A sum of squares for a compass model on a bow tie

Each site has a spin ½ with Pauli matrices X, Y, Z, and a string is a product of these. Enclose the lowest eigenvalue E₀ of
  (a) H = −2X₁X₂ − Z₁Z₃ − Z₂Z₃ − X₃X₄ − Y₃Y₅ − 2Z₄Z₅
  (b) H = X₁X₂ + 2Z₁Z₃ + 3Z₂Z₃ + 3X₃X₄ + 2Y₃Y₅ + Z₄Z₅
  (c) H = −X₁X₂ + 3Z₁Z₃ + 3Y₂Y₃ + 3X₃X₄ + 3X₃X₅ − Z₄Z₅

Bounds are rounded outwards (lower ones down, upper ones up). Unless stated otherwise, percentages come from the rounded numbers as printed.

(a) Giving each term its own lowest eigenvalue, E₀ ≥ −8. The aim is to write the energy as a constant plus squares A†A, whose means cannot be negative. H is unchanged by the site permutation (1 2). Average the ground state over the group that this generates, and write ≃ between operators that then have equal means. Then H ≃ −2X₁X₂ − 2Z₁Z₃ − X₃X₄ − Y₃Y₅ − 2Z₄Z₅. In A†A, two strings with real coefficients leave a cross term only if they commute, and a relative factor i reverses that. Take
  A₁ = 5 − 2X₃X₄ − 2Y₃Y₅ − 4Z₄Z₅ − iZ₂Y₃X₄ + iZ₂X₃Y₅
    A₁†A₁ = 51 − 20X₃X₄ − 20Y₃Y₅ − 40Z₄Z₅ − 8Z₂Z₃ − 8Z₂Y₃Y₄Z₅ − 8Z₂X₃Z₄X₅ ≃ 51 − 20X₃X₄ − 20Y₃Y₅ − 40Z₄Z₅ − 8Z₁Z₃ − 8Z₁Y₃Y₄Z₅ − 8Z₁X₃Z₄X₅
  A₂ = 4 − 6Z₁Z₃ + 5iY₁X₂Z₃ − iY₃Z₄X₅ + iX₃Y₄Z₅
    A₂†A₂ = 79 − 48Z₁Z₃ − 60X₁X₂ + 12Z₁X₃Z₄X₅ + 12Z₁Y₃Y₄Z₅
Let W = 3A₁†A₁ + 2A₂†A₂, and compare it with the energy term by term:
operator | coefficient in W | in 60H
X₁X₂ | 2·(−60) = −120 | −120
Z₁Z₃ | 3·(−8) + 2·(−48) = −120 | −120
X₃X₄ | 3·(−20) = −60 | −60
Y₃Y₅ | 3·(−20) = −60 | −60
Z₄Z₅ | 3·(−40) = −120 | −120
Z₁Y₃Y₄Z₅ | 3·(−8) + 2·12 = 0 | 0
Z₁X₃Z₄X₅ | 3·(−8) + 2·12 = 0 | 0
1 | 3·51 + 2·79 = 311 | 0
So 60H ≃ W − 311. As ⟨W⟩ ≥ 0, E₀ ≥ −311/60 ≥ −5.1834.

For an upper bound, take these blocks side by side (unnormalized, with Z = 1 on ↑):
  2|↑↑⟩ + |↓↓⟩ on sites 1 and 2, with ⟨Z₁⟩ = ⟨Z₂⟩ = 3/5, ⟨X₁X₂⟩ = 4/5
  7|↑↑↑⟩ − |↓↑↓⟩ + |↓↓↑⟩ on sites 3, 4 and 5, with ⟨Z₃⟩ = ⟨Z₄Z₅⟩ = 47/51, ⟨X₃X₄⟩ = ⟨Y₃Y₅⟩ = 14/51
A term's mean is the product of its parts' means in the blocks. This gives ⟨H⟩ = −2·(4/5) − (3/5)·(47/51) − (3/5)·(47/51) − 14/51 − 14/51 − 2·(47/51) = −260/51 ≤ −5.0980.

Hence −5.1834 ≤ E₀ ≤ −5.0980, a gap of 1.7% of the trial energy's depth below the spectrum's mean (at 0). Numerically (uncertified) E₀ ≈ −5.1623, so the upper bound has 75% of the slack. Of the unrounded lower bound's slack in the ground state, in shares rounded to add up, the squares in turn hold 36%, 64%.

(b) Term by term, E₀ ≥ −12. Take
  A₁ = 5 + 3Z₂Z₃ + 3X₃X₄ + 2Y₃Y₅ + iY₃Z₄X₅ − iX₃Y₄Z₅
    A₁†A₁ = 49 + 30Z₂Z₃ + 30X₃X₄ + 20Y₃Y₅ + 6Z₂X₃Z₄X₅ + 6Z₂Y₃Y₄Z₅ + 10Z₄Z₅
  A₂ = 12Z₂Z₃ + 5iX₁Y₂Z₃ − 3iY₃Z₄X₅ + 3iX₃Y₄Z₅ + 10Z₁Z₂
    A₂†A₂ = 287 + 120X₁X₂ − 72Z₂X₃Z₄X₅ − 72Z₂Y₃Y₄Z₅ + 240Z₁Z₃
Let W = 12A₁†A₁ + A₂†A₂:
operator | in W | in 120H
X₁X₂ | 120 | 120
Z₁Z₃ | 240 | 240
Z₂Z₃ | 12·30 = 360 | 360
X₃X₄ | 12·30 = 360 | 360
Y₃Y₅ | 12·20 = 240 | 240
Z₄Z₅ | 12·10 = 120 | 120
Z₂X₃Z₄X₅ | 12·6 − 72 = 0 | 0
Z₂Y₃Y₄Z₅ | 12·6 − 72 = 0 | 0
1 | 12·49 + 287 = 875 | 0
So 120H = W − 875. Thus E₀ ≥ −175/24 ≥ −7.2917.

For an upper bound, start from the uniform mixture with Z₁Z₃ = Z₂Z₃ = Z₄Z₅ = −1. With c = cos θ and s = sin θ, U = exp(iθG/2) has U†PU = cP + i·sPG if P anticommutes with G. Apply U in turn for
  G = Z₁Y₃X₄, c₁ = 15/17, s₁ = −8/17
  G = Z₁X₃Y₅, c₂ = 24/25, s₂ = 7/25
Only products of the fixed strings have nonzero means in the starting state, so ⟨X₁X₂⟩ = 0, ⟨Z₁Z₃⟩ = ⟨Z₂Z₃⟩ = ⟨Z₄Z₅⟩ = −c₁c₂ = −72/85, ⟨X₃X₄⟩ = s₁ = −8/17, ⟨Y₃Y₅⟩ = −c₁s₂ = −21/85. This gives ⟨H⟩ = 2·(−72/85) + 3·(−72/85) + 3·(−8/17) + 2·(−21/85) − 72/85 = −594/85 ≤ −6.9882.

Hence −7.2917 ≤ E₀ ≤ −6.9882, a gap of 4.3% of the trial energy's depth below the spectrum's mean (at 0). Numerically E₀ ≈ −7.2450, so the upper bound has 85% of the slack. The squares hold 76%, 24%.

(c) Term by term, E₀ ≥ −14. H is unchanged by the site permutation (4 5). Average the ground state over the group that this generates, and write ≃ between operators that then have equal means. Then H ≃ −X₁X₂ + 3Z₁Z₃ + 3Y₂Y₃ + 6X₃X₄ − Z₄Z₅. Take
  A₁ = 8X₃X₄ + 2iY₁X₂Z₃ − 2iX₁Z₂Y₃ + 3iX₃Y₄Z₅ + 6X₄X₅
    A₁†A₁ = 117 + 32Y₁X₂Y₃X₄ + 32X₁Z₂Z₃X₄ − 48Z₄Z₅ + 96X₃X₅ ≃ 117 + 32Y₁X₂Y₃X₄ + 32X₁Z₂Z₃X₄ − 48Z₄Z₅ + 96X₃X₄
  A₂ = 6 + 3Z₁Z₃ + 3Y₂Y₃ + 4X₃X₅ − iY₁X₂Z₃ + iX₁Z₂Y₃
    A₂†A₂ = 72 + 36Z₁Z₃ + 36Y₂Y₃ + 48X₃X₅ − 12X₁X₂ − 8Y₁X₂Y₃X₅ − 8X₁Z₂Z₃X₅ ≃ 72 + 36Z₁Z₃ + 36Y₂Y₃ + 48X₃X₄ − 12X₁X₂ − 8Y₁X₂Y₃X₄ − 8X₁Z₂Z₃X₄
Let W = A₁†A₁ + 4A₂†A₂:
operator | in W | in 48H
X₁X₂ | 4·(−12) = −48 | −48
Z₁Z₃ | 4·36 = 144 | 144
Y₂Y₃ | 4·36 = 144 | 144
X₃X₄ | 96 + 4·48 = 288 | 288
Z₄Z₅ | −48 | −48
Y₁X₂Y₃X₄ | 32 + 4·(−8) = 0 | 0
X₁Z₂Z₃X₄ | 32 + 4·(−8) = 0 | 0
1 | 117 + 4·72 = 405 | 0
So 48H ≃ W − 405. Thus E₀ ≥ −135/16 = −8.4375.

For an upper bound, start from the uniform mixture with X₁X₂ = 1, X₃X₄ = X₃X₅ = −1. Apply U in turn for
  G = Y₂Z₃X₄, c₁ = 12/13, s₁ = −5/13
  G = Y₁X₂Z₃, c₂ = 12/13, s₂ = −5/13
Then ⟨X₁X₂⟩ = c₁c₂ = 144/169, ⟨Z₁Z₃⟩ = c₁s₂ = −60/169, ⟨Y₂Y₃⟩ = s₁ = −5/13, ⟨X₃X₄⟩ = ⟨X₃X₅⟩ = −c₁c₂ = −144/169, ⟨Z₄Z₅⟩ = 0. This gives ⟨H⟩ = −144/169 + 3·(−60/169) + 3·(−5/13) + 3·(−144/169) + 3·(−144/169) = −1383/169 ≤ −8.1834.

Hence −8.4375 ≤ E₀ ≤ −8.1834, a gap of 3.1% of the trial energy's depth below the spectrum's mean (at 0). Numerically E₀ ≈ −8.4162, so the upper bound has 92% of the slack. The squares hold 55%, 45%.